20 free fermions in a polyomino of 14 squares

· · · A B
C D E F G
H I J K ·
L · M N ·

A to N are unit squares. Spinless fermions fill the lowest 20 levels λₙ of the continuum −∇² in their union, which has hard walls. Bound each level and the total energy. Which particle numbers close a shell?

Bounds, including those on the gaps between levels, are rounded outwards (lower ones down, upper ones up). Gaps and percentages come from the printed bounds.

With area 14, the Li–Yau bound on the sum is 2π×20²/14 ≥ 179.5. Cutting the region into rectangles, and freeing each side that isn't entirely wall, lowers every level. A rectangle's levels are π² times the sum of (half-waves/length)² along x and y:

piece | size | hard on | levels/π²
ABFG | 2×2 | right, top | (1/4)² + (1/4)² = 1/8; (1/4)² + (3/4)² = 5/8; (3/4)² + (1/4)² = 5/8; (3/4)² + (3/4)² = 9/8; (1/4)² + (5/4)² = 13/8; (5/4)² + (1/4)² = 13/8; too high: (3/4)² + (5/4)² = 17/8
CDEHIJ | 3×2 | left, top | (1/6)² + (1/4)² = 13/144; (1/2)² + (1/4)² = 5/16; (1/6)² + (3/4)² = 85/144; (5/6)² + (1/4)² = 109/144; (1/2)² + (3/4)² = 13/16; (5/6)² + (3/4)² = 181/144; (7/6)² + (1/4)² = 205/144; (1/6)² + (5/4)² = 229/144; (1/2)² + (5/4)² = 29/16; too high: (7/6)² + (3/4)² = 277/144
KN | 1×2 | right, bottom | (1/2)² + (1/4)² = 5/16; (1/2)² + (3/4)² = 13/16; (1/2)² + (5/4)² = 29/16; too high: (3/2)² + (1/4)² = 37/16
L | 1×1 | left, right, bottom | 1 + (1/2)² = 5/4; too high: 1 + (3/2)² = 13/4
M | 1×1 | left, bottom | (1/2)² + (1/2)² = 1/2; too high: (1/2)² + (3/2)² = 5/2

Hard partitions raise every level:

piece | size | levels/π²
A, L | 1×1 | 1 + 1 = 2; too high: 1 + 2² = 5
BG | 1×2 | 1 + (1/2)² = 5/4; 1 + 1 = 2; too high: 1 + (3/2)² = 13/4
CDEFHIJK | 4×2 | (1/4)² + (1/2)² = 5/16; (1/2)² + (1/2)² = 1/2; (3/4)² + (1/2)² = 13/16; (1/4)² + 1 = 17/16; (1/2)² + 1 = 5/4; 1 + (1/2)² = 5/4; (3/4)² + 1 = 25/16; (5/4)² + (1/2)² = 29/16; 1 + 1 = 2; (1/4)² + (3/2)² = 37/16; (1/2)² + (3/2)² = 5/2; (3/2)² + (1/2)² = 5/2; (5/4)² + 1 = 41/16; (3/4)² + (3/2)² = 45/16; too high: 1 + (3/2)² = 13/4
MN | 2×1 | (1/2)² + 1 = 5/4; 1 + 1 = 2; too high: (3/2)² + 1 = 13/4

Crouzeix–Raviart levels μₙ on triangles of diameter at most h give 1/λₙ ≤ 1/μₙ + (0.1893h)² (Liu). This proves λ₂₃ ≥ 26.9, which lets the Lehmann–Goerisch method turn 22 piecewise polynomial Ritz functions into lower bounds. Level by level, there are four lower bounds and two upper ones:

n | ≥ cut | ≥ enclosing 5×4 box | ≥ Liu | ≥ Lehmann | ≤ Ritz | ≤ partitioned
1 | 0.89 | 1.01 | 2.38 | 2.4012 | 2.4013 | 3.09
2 | 1.23 | 2.19 | 3.90 | 3.9363 | 3.9364 | 4.94
3 | 3.08 | 2.86 | 4.60 | 4.6363 | 4.6364 | 8.02
4 | 3.08 | 4.04 | 6.33 | 6.3808 | 6.3809 | 10.49
5 | 4.93 | 4.16 | 7.61 | 7.6920 | 7.6921 | 12.34
6 | 5.82 | 5.94 | 9.71 | 9.8292 | 9.8294 | 12.34
7 | 6.16 | 6.02 | 11.08 | 11.2334 | 11.2336 | 12.34
8 | 6.16 | 6.93 | 11.18 | 11.3169 | 11.3170 | 12.34
9 | 7.47 | 7.13 | 11.56 | 11.7289 | 11.7290 | 15.43
10 | 8.01 | 8.78 | 12.12 | 12.2625 | 12.2627 | 17.89
11 | 8.01 | 9.10 | 14.14 | 14.3326 | 14.3327 | 19.74
12 | 11.10 | 10.26 | 14.97 | 15.1803 | 15.1805 | 19.74
13 | 12.33 | 10.48 | 16.50 | 16.7686 | 16.7688 | 19.74
14 | 12.40 | 11.44 | 17.45 | 17.7662 | 17.7666 | 19.74
15 | 14.05 | 11.86 | 18.93 | 19.2872 | 19.2879 | 19.74
16 | 15.69 | 12.33 | 19.35 | 19.7391 | 19.7393 | 22.83
17 | 16.03 | 13.42 | 21.45 | 21.9099 | 21.9115 | 24.68
18 | 16.03 | 14.82 | 21.95 | 22.4358 | 22.4391 | 24.68
19 | 17.88 | 15.42 | 22.81 | 23.3036 | 23.3076 | 25.30
20 | 17.88 | 15.81 | 23.07 | 23.5333 | 23.5378 | 27.76

Below, bracketing sums the cut and partitioned columns, and the finer Liu row and the last row sum theirs. The other rows are separate runs. Rows with a polynomial degree use Lehmann–Goerisch and Ritz, on meshes that are plain or graded towards the re-entrant corners. Liu's totals are compared with the last upper bound.

method | size | total ≥ | total ≤ | gap/upper | time
bracketing | 5 and 5 pieces | 188 | 334 | 44% | –
Liu, h = 0.50 | 316 edges | 219.8 | – | 20% | 70 ms
Liu, h = 0.13 | 5296 edges | 271.0 | – | 1.7% | 0.9 s
degree 2 | 93 functions | no bound, as Ritz value 22 is 30.08 | 305.2 | – | 8 ms
degree 3 | 223 functions | 261 | 278 | 6.1% | 40 ms
degree 3, graded | 631 functions | 269.8 | 276.8 | 2.5% | 90 ms
degree 5, graded | 2971 functions | 275.674 | 275.691 | 0.0062% | 0.4 s

With λ₂₁ ≥ 24.9289, the lower bounds' mean spacing is 1.13. The widest proved gaps follow 16 particles (at least 2.17, or 1.9 spacings), five particles (at least 2.13, or 1.9 spacings) and ten particles (at least 2.06, or 1.8 spacings). Even the narrowest, after seven particles, is at least 0.083, so all 20 levels are simple.